Anisotropic Rabi model: bounds on ⟨a†a⟩

A doublet (σz = ±1, σ₊ = σ₋† = |↑⟩⟨↓|) couples to an untruncated oscillator a. In units of a's quantum,
H = a†a + 1.5σz + 0.8(aσ₊ + a†σ₋) + 0.6(a†σ₊ + aσ₋).
Enclose ⟨a†a⟩ in the lowest of the states that H connects to |0,↓⟩ (no quanta).

Bounds are rounded outwards (lower ones down, upper ones up), and pivots are rounded down. Widths come from the printed numbers.

aσ₊ annihilates |0,↓⟩, and a†σ₊ and a†σ₋ alternately generate |0,↓⟩, |1,↑⟩, |2,↓⟩, |3,↑⟩, |4,↓⟩, …. In this chain d(n) = ⟨n|H|n⟩ and β(n) = ⟨n−1|H|n⟩², counting sites from 0.
|2j,↓⟩: d(2j) = 2j − 1.5, β(2j) = 0.64(2j).
|2j+1,↑⟩: d(2j+1) = (2j+1) + 1.5 = 2j + 2.5, β(2j+1) = 0.36(2j+1).
Thus d = −1.5, 2.5, 0.5, 4.5, 2.5, 6.5, 4.5, 8.5, … and β = 0, 0.36, 1.28, 1.08, 2.56, 1.8, 3.84, 2.52, ….

The lowest state is a trial state for H + εa†a, whose lowest level therefore obeys E(ε) ≤ E(0) + ε⟨a†a⟩. So E(0) is needed from above, and E(±ε) from below. The state ψ = (100, −17, 10, −2, 1) has Σψ² = 10394 and Σdψ² = −15000 + 722.5 + 50 + 18 + 2.5 = −14207, and the links subtract 2(1700√0.36 + 170√1.28 + 20√1.08 + 2√2.56) ≥ 2472.6, so ⟨H⟩ ≤ (−14207 − 2472.6)/10394 ≤ −1.6047. Its own value of a†a, (289 + 200 + 12 + 4)/10394 ≈ 0.0486, is no bound.

For ε = 0.05, d(2j) = 2.1j − 1.5 and d(2j+1) = 2.1j + 2.55. For any weight q > 0, a link can lower the energy by at most qψ(n)² + (β/q)ψ(n−1)², by a completed square. So H ≥ diag R, with R(n) = d(n) − q(n) − β(n+1)/q(n+1) and q(0) = 0. The weights q(2j) = 0.8(2j) and q(2j+1) = 0.8(2j+1) give
R(2j) = 2.1j − 1.5 − 0.8(2j) − 0.45 = 0.5j − 1.95,
R(2j+1) = 2.1j + 2.55 − 0.8(2j+1) − 0.8 = 0.5j + 0.95.
Beyond site 4, R(n) ≥ R(6) = −0.45 ≥ x = −1.6026, so there the pivots of H − x, eliminated inwards by p(n) = d(n) − x − β(n+1)/p(n+1), are at least q(n). From q(5) = 4, rounding down:
p(4): 4.3026 − 1.8/4 → 3.8526
p(3): 6.2526 − 2.56/3.8526 → 5.5881
p(2): 2.2026 − 1.08/5.5881 → 2.0093
p(1): 4.1526 − 1.28/2.0093 → 3.5155
p(0): 0.1026 − 0.36/3.5155 → 0.0001
All are positive, so E(0.05) ≥ −1.6026.

For ε = −0.05, d(2j) = 1.9j − 1.5 and d(2j+1) = 1.9j + 2.45. The same q gives R(2j) = 0.3j − 1.95 and R(2j+1) = 0.3j + 0.85. Beyond site 4, R(n) ≥ R(6) = −1.05 ≥ x = −1.6077, and from q(5) = 4:
p(4): 3.9077 − 1.8/4 → 3.4577
p(3): 5.9577 − 2.56/3.4577 → 5.2173
p(2): 2.0077 − 1.08/5.2173 → 1.8006
p(1): 4.0577 − 1.28/1.8006 → 3.3468
p(0): 0.1077 − 0.36/3.3468 → 0.0001
So E(−0.05) ≥ −1.6077.

Hence ⟨a†a⟩ ≥ (−1.6026 + 1.6047)/0.05 = 0.042 and ⟨a†a⟩ ≤ (−1.6047 + 1.6077)/0.05 = 0.06. With more digits in the energies, and ⟨a†a⟩ ≈ 0.0514 as the scale:
last site kept | ε | lower | upper | width/⟨a†a⟩
2 | ±0.1 | 0.00 | 0.12 | 2.3
2 | ±0.01 | −0.44 | 0.55 | 19
2 | ±0.001 | −4.84 | 4.96 | 191
4 | ±0.1 | 0.046 | 0.058 | 0.23
4 | ±0.01 | 0.0480 | 0.0549 | 0.13
4 | ±0.001 | 0.022 | 0.081 | 1.1
8 | ±0.1 | 0.0470 | 0.0570 | 0.19
8 | ±0.01 | 0.05088 | 0.05186 | 0.019
8 | ±0.001 | 0.051313 | 0.051412 | 0.0019

The curvature −E″(0) ≈ 0.098 adds about 0.098|ε| to the width at small ε, while errors in the energies are divided by |ε|. From the row with last site 8 and ε = ±0.001, 0.051313 ≤ ⟨a†a⟩ ≤ 0.051412.